The transverse-field Ising model on a gyroelongated triangular cupola, at Γ = 1

With Pauli matrices on 15 sites, H = C − Γ Σ Xᵢ and C = Σ J ZᵢZⱼ over 33 bonds:
J = 1 on the path 1–2–…–12, 1–6, 1–7, 1–8, 1–13, 2–8, 2–9, 2–13, 3–9, 3–10, 3–14, 4–10, 4–11, 4–14, 5–11, 5–12, 5–15, 6–12, 6–15, 7–12, 13–14, 13–15, 14–15
Bound the lowest energy E₀.

Bounds are rounded outwards (lower ones down, upper ones up), and the values g(b) are rounded down before they are summed. Errors come from the printed bounds.

C is least, −13, in 144 configurations, such as {3,4,6,8,11,13} down, which frustrates 1–2, 1–7, 2–9, 3–4, 4–11, 5–12, 5–15, 7–12, 9–10, 14–15. So −13 − 15×1 = −28 ≤ E₀ ≤ −15, the energy with every X = 1. Give each site half of its bonds' energy, of size at most ½Σ|J|. Xᵢ anticommutes with that, so E₀ ≥ −9×√(1² + 2²) − 6×√(1² + 2.5²) ≥ −36.281. That ignores frustration. Sharing out only 0.2C, and bounding the rest by C's minimum, E₀ ≥ −0.8×13 − 9×√(1² + 0.4²) − 6×√(1² + 0.5²) ≥ −26.802.

No off-diagonal element is positive, so E₀ ≥ min Hψ/ψ over configurations, for any ψ > 0 (Barta). Take ψ = r^(C/2) with r = 0.744. If flipping site i raises C by 2bᵢ, then Hψ/ψ = Σ g(bᵢ) with g(b) = −b/2 − 0.744ᵇ, which is at least −2.728 at b = 5, −2.307 at 4, −1.912 at 3, −1.554 at 2, −1.244 at 1, −1 at 0, −0.845 at −1, −0.807 at −2, −0.929 at −3, −1.264 at −4, −1.887 at −5. The worst configuration at 7 of the 21 values of C:
C | configurations | down spins of the worst | Hψ/ψ
−13 | 144 | {3,4,6,8,11,13} | g(5) + 2g(4) + g(3) + 3g(2) + 4g(1) + 4g(0) ≥ −22.892
−11 | 540 | {3,6,8,11,13} | 2g(5) + 3g(4) + 2g(1) + 6g(0) + 2g(−1) ≥ −22.555
−9 | 1436 | {3,4,6,8,13} | g(5) + 2g(4) + 2g(3) + g(2) + 2g(1) + 4g(0) + g(−1) + 2g(−2) ≥ −21.667
1 | 4290 | {3,4,8,13} | 2g(4) + 2g(3) + g(2) + g(1) + 2g(0) + g(−1) + 3g(−2) + g(−3) + g(−4) + g(−5) ≥ −20.582
7 | 1848 | {3,8,13} | g(5) + 2g(4) + g(1) + 2g(0) + g(−1) + 3g(−2) + g(−3) + 2g(−4) + 2g(−5) ≥ −21.083
15 | 288 | {2,7} | g(5) + g(4) + g(0) + g(−1) + 3g(−2) + 2g(−3) + 4g(−4) + 2g(−5) ≥ −19.989
33 | 2 | {} | 9g(−4) + 6g(−5) ≥ −22.698
The other 14 values of C give at least −21.294, so Barta's bound is E₀ ≥ −22.892.

The eigenvector certifies −20.53970 ≤ E₀ ≤ −20.53969. It has mean X ≈ 0.73, and weight ≈ 0.28 on the 144 minima of C. Optimized Barta and Rayleigh bounds, with sizes counted after symmetry, and errors from that upper end relative to the 5.53969 that it gains below −15:
  log ψ ∝ C (1 parameter): −22.881 (42%) and −20.229 (5.6%)
  a weight per bond (7 parameters): −22.647 (38%) and −20.316 (4.0%)
  + ZᵢZⱼ at distance 2 (16 parameters, 0.1 s): −21.260 (13%) and −20.508 (0.57%)
  + all ZᵢZⱼ (22 parameters, 0.1 s): −21.120 (10%) and −20.520 (0.36%)
  + any function of each bᵢ (31 parameters, 0.3 s): −20.815 (5.0%) and −20.5321 (0.14%)
Minimizing ⟨H⟩ subject only to ⟨O†O⟩ ≥ 0 needs no enumeration. It gives −21.811 (23%; 70 moments) with O spanned by 1 and single Paulis, −21.718 (21%; 218 moments) with bond ZZ too and −20.680 (2.5%; 1913 moments, 3 s) with all bond strings.

The two simple lower bounds at other fields, each retuned, with wC shared out among the sites and the rest bounded by C's minimum:
Γ | w | anticommutation ≥ | r | Barta ≥ | E₀ ≤
0.25 | 0.05 | −16.46 | 0.566 | −14.92 | −14.16
3 | 0.6 | −54.41 | 0.8722 | −49.35 | −47.29
10 | 1 | −153.63 | 0.9539 | −151.68 | −150.77